Intermediate Hamiltonians for a Coulomb potential with an exponential core in two dimensions

In the continuum in two dimensions, H = −½∇² + V(r) in atomic units, with V(r) = −1/r + 0.5e^(−2r). Bound the lowest level E with |m| = 1 and with |m| = 2, by splitting off a solvable Coulomb Hamiltonian H₀ and projecting the rest on N functions. Errors, in brackets, are relative to the binding energy.

Bounds are rounded outwards (lower ones down, upper ones up), and the Sturmians' κ and Z in the safe direction. Errors come from the printed numbers.

Write H = H₀ + W with W > 0. By Cauchy–Schwarz, W ≥ Σ|i⟩(B⁻¹)ᵢⱼ⟨j| for any N functions, where Bᵢⱼ = ⟨i|1/W|j⟩. Bazley takes H₀'s lowest eigenstates, so the levels are bounded below by those of an N×N matrix, but capped at the first level of H₀ that is left out. Ritz's upper bound uses ⟨i|W|j⟩ in place of B⁻¹. Integrals and eigenvalues are enclosed in interval arithmetic, and errors are measured from the middle of a validated node count's interval. The tables give that matrix's lowest eigenvalue, the cap, and the resulting bounds.

For |m| = 1, −0.210494403 < E < −0.210494402, and the next level is between −0.07762 and −0.07761. The base potential −1.05/r leaves W = 0.05/r + 0.5e^(−2r). H₀'s levels begin −0.245, −0.0882 and −0.045, and its first two reduced radial functions are r^(3/2) e^(−7r/10) and (1 − 7r/25)r^(3/2) e^(−21r/50). In the first, ⟨1/W⟩ ≈ 50.7727, whose inverse 0.0196956 replaces ⟨W⟩ = 944797/25056300 ≈ 0.0377070. For N = 2, with normalized functions, B ≈ [[50.77270, −23.26297], [−23.26297, 170.5367]] and B⁻¹ ≈ [[0.0210087, 0.00286580], [0.00286580, 0.00625477]].
N | matrix's lowest | cap | lower | Ritz | lower, next level
1 | −0.2253 | −0.0882 | −0.226 (7.4%) | −0.2072 (1.6%) | −0.0882 (14%)
2 | −0.22405 | −0.045 | −0.225 (6.9%) | −0.2083 (1.0%) | −0.0819 (5.5%)
3 | −0.2237 | −49/1800 | −0.224 (6.4%) | −0.2085 (0.95%) | −0.0816 (5.1%)
4 | −0.2235 | −441/24200 | −0.224 (6.4%) | −0.2086 (0.90%) | −0.0814 (4.9%)
6 | −0.2233 | −0.0098 | −0.224 (6.4%) | −0.2087 (0.85%) | −0.0813 (4.7%)

The deeper base −4.7/r, tuned for N = 6, has the levels −2209/450, −1.7672 and −2209/2450. In its lowest state, ⟨1/W⟩ ≈ 0.1690574, whose inverse 5.91515 replaces ⟨W⟩ ≈ 7.89401. For N = 2, with normalized functions, B ≈ [[0.1690574, −0.06323717], [−0.06323717, 0.5148476]] and B⁻¹ ≈ [[6.20001, 0.761528], [0.761528, 2.03586]].
N | matrix's lowest | cap | lower | Ritz | lower, next level
1 | 1.006 | −1.7672 | −1.77 (741%) | 2.99 (1520%) | −1.77 (2180%)
2 | −0.1373 | −2209/2450 | −0.902 (329%) | −0.085 (60%) | −0.902 (1060%)
3 | −0.209966 | −2209/4050 | −0.546 (159%) | −0.2041 (3.0%) | −0.546 (603%)
4 | −0.21225 | −2209/6050 | −0.366 (74%) | −0.2089 (0.76%) | −0.366 (372%)
6 | −0.21226 | −0.196356 | −0.2123 (0.86%) | −0.2089 (0.76%) | −0.197 (154%)
The cap sets the lower bound on E at N = 1, 2, 3 and 4.

Bound Coulomb states are not complete, but the Sturmians Sₙ, which are r^(3/2) e^(−κr) times Laguerre polynomials orthonormal in the weight 1/r, are. With a base −Z/r, they make H₀ + ½κ² diagonal, with entries κ(n + 1.5) − Z for n = 0, 1, …. Projecting W on Sₙ/r then proves E ≥ −½κ² if that diagonal plus B⁻¹ is positive, and no omitted entry is negative. Any Z ≥ 1 keeps W positive, and Z is taken about as large as the omitted entries allow. The Ritz column uses its own κ, at which −½κ² is its result. For N = 1, κ = 0.64898 and Z = 1.62 give the entries −0.64653 and 0.00245, and B⁻¹ ≈ 0.6465322 lifts the first to 2.2×10⁻⁶. For N = 2, κ = 0.648861 and Z = 2.2 give the entries −1.2267085, −0.5778475 and 0.0710135. Then B ≈ [[0.814943907, −0.0149700662], [−0.0149700662, 0.817294413]], and the sum [[0.000782829, 0.0224835], [0.0224835, 0.646114]] has determinant 2.9×10⁻⁷.
N | κ | Z | lower | Sturmian Ritz | time
1 | 0.64898 | 1.62 | −0.210588 (0.044%) | −0.21008 (0.20%) | 60 ms
2 | 0.648861 | 2.2 | −0.210511 (0.0079%) | −0.210418 (0.036%) | 0.2 s
3 | 0.6488425 | 2.9 | −0.2104983 (0.0019%) | −0.210483 (0.0054%) | 0.3 s
4 | 0.64884 | 3.5 | −0.2104967 (0.0011%) | −0.2104916 (0.0013%) | 0.4 s
6 | 0.6488377 | 4.8 | −0.21049519 (0.00037%) | −0.2104921 (0.0011%) | 0.7 s
From below, one Sturmian beats the best result with six bound states.

For |m| = 2, −0.079735950 < E < −0.079735949, and the next level is between −0.040702 and −0.040701. With the base −1.05/r, H₀'s levels begin −0.0882, −0.045 and −49/1800, and its first two reduced radial functions are r^(5/2) e^(−21r/50) and (1 − 3r/25)r^(5/2) e^(−3r/10). In the first, ⟨1/W⟩ ≈ 142.2684, whose inverse 0.00702897 replaces ⟨W⟩ ≈ 0.00873476. For N = 2, with normalized functions, B ≈ [[142.2684, −48.60792], [−48.60792, 314.0552]] and B⁻¹ ≈ [[0.00742142, 0.00114865], [0.00114865, 0.00336194]].
N | matrix's lowest | cap | lower | Ritz | lower, next level
1 | −0.08117 | −0.045 | −0.0812 (1.8%) | −0.07946 (0.35%) | −0.0450 (11%)
2 | −0.08081 | −49/1800 | −0.0809 (1.5%) | −0.07960 (0.17%) | −0.04161 (2.2%)
3 | −0.080699 | −441/24200 | −0.08070 (1.2%) | −0.07963 (0.13%) | −0.04140 (1.7%)
4 | −0.080646 | −441/33800 | −0.08065 (1.1%) | −0.079641 (0.12%) | −0.04133 (1.5%)
6 | −0.080599 | −441/57800 | −0.08060 (1.1%) | −0.079651 (0.11%) | −0.04127 (1.4%)

The deeper base −3.3/r, tuned for N = 6, has the levels −0.8712, −1089/2450 and −121/450. In its lowest state, ⟨1/W⟩ ≈ 0.981978, whose inverse 1.01835 replaces ⟨W⟩ ≈ 1.23136. For N = 2, with normalized functions, B ≈ [[0.981978, −0.336114], [−0.336114, 2.17240]] and B⁻¹ ≈ [[1.07530, 0.166370], [0.166370, 0.486061]].
N | matrix's lowest | cap | lower | Ritz | lower, next level
1 | 0.1472 | −1089/2450 | −0.445 (458%) | 0.361 (553%) | −0.445 (993%)
2 | −0.06232 | −121/450 | −0.269 (237%) | −0.0528 (34%) | −0.269 (561%)
3 | −0.079124 | −0.18 | −0.180 (126%) | −0.0784 (1.7%) | −0.180 (342%)
4 | −0.0797656 | −1089/8450 | −0.1289 (62%) | −0.079692 (0.055%) | −0.1289 (217%)
6 | −0.0797679 | −0.0753633 | −0.079768 (0.040%) | −0.079696 (0.050%) | −0.0754 (85%)
The cap sets the lower bound on E at N = 1, 2, 3 and 4.

With Sturmians, the entries are κ(n + 2.5) − Z. For N = 1, κ = 0.39936 and Z = 1.39 give the entries −0.3916 and 0.00776, and B⁻¹ ≈ 0.3916016 lifts the first to 1.6×10⁻⁶. For N = 2, κ = 0.3993452 and Z = 1.79 give the entries −0.791637, −0.3922918 and 0.0070534. Then B ≈ [[1.26319344, −0.00384684690], [−0.00384684690, 1.25993775]], and the sum [[0.00001475, 0.002417], [0.002417, 0.4014]] has determinant 7.9×10⁻⁸.
N | κ | Z | lower | Sturmian Ritz | time
1 | 0.39936 | 1.39 | −0.0797443 (0.010%) | −0.0797294 (0.0082%) | 60 ms
2 | 0.3993452 | 1.79 | −0.0797383 (0.0029%) | −0.0797321 (0.0048%) | 0.2 s
3 | 0.3993421 | 2.1 | −0.0797371 (0.0014%) | −0.0797337 (0.0028%) | 0.3 s
4 | 0.3993404 | 2.5 | −0.07973638 (0.00054%) | −0.0797346 (0.0017%) | 0.4 s
From below, one Sturmian beats the best result with six bound states.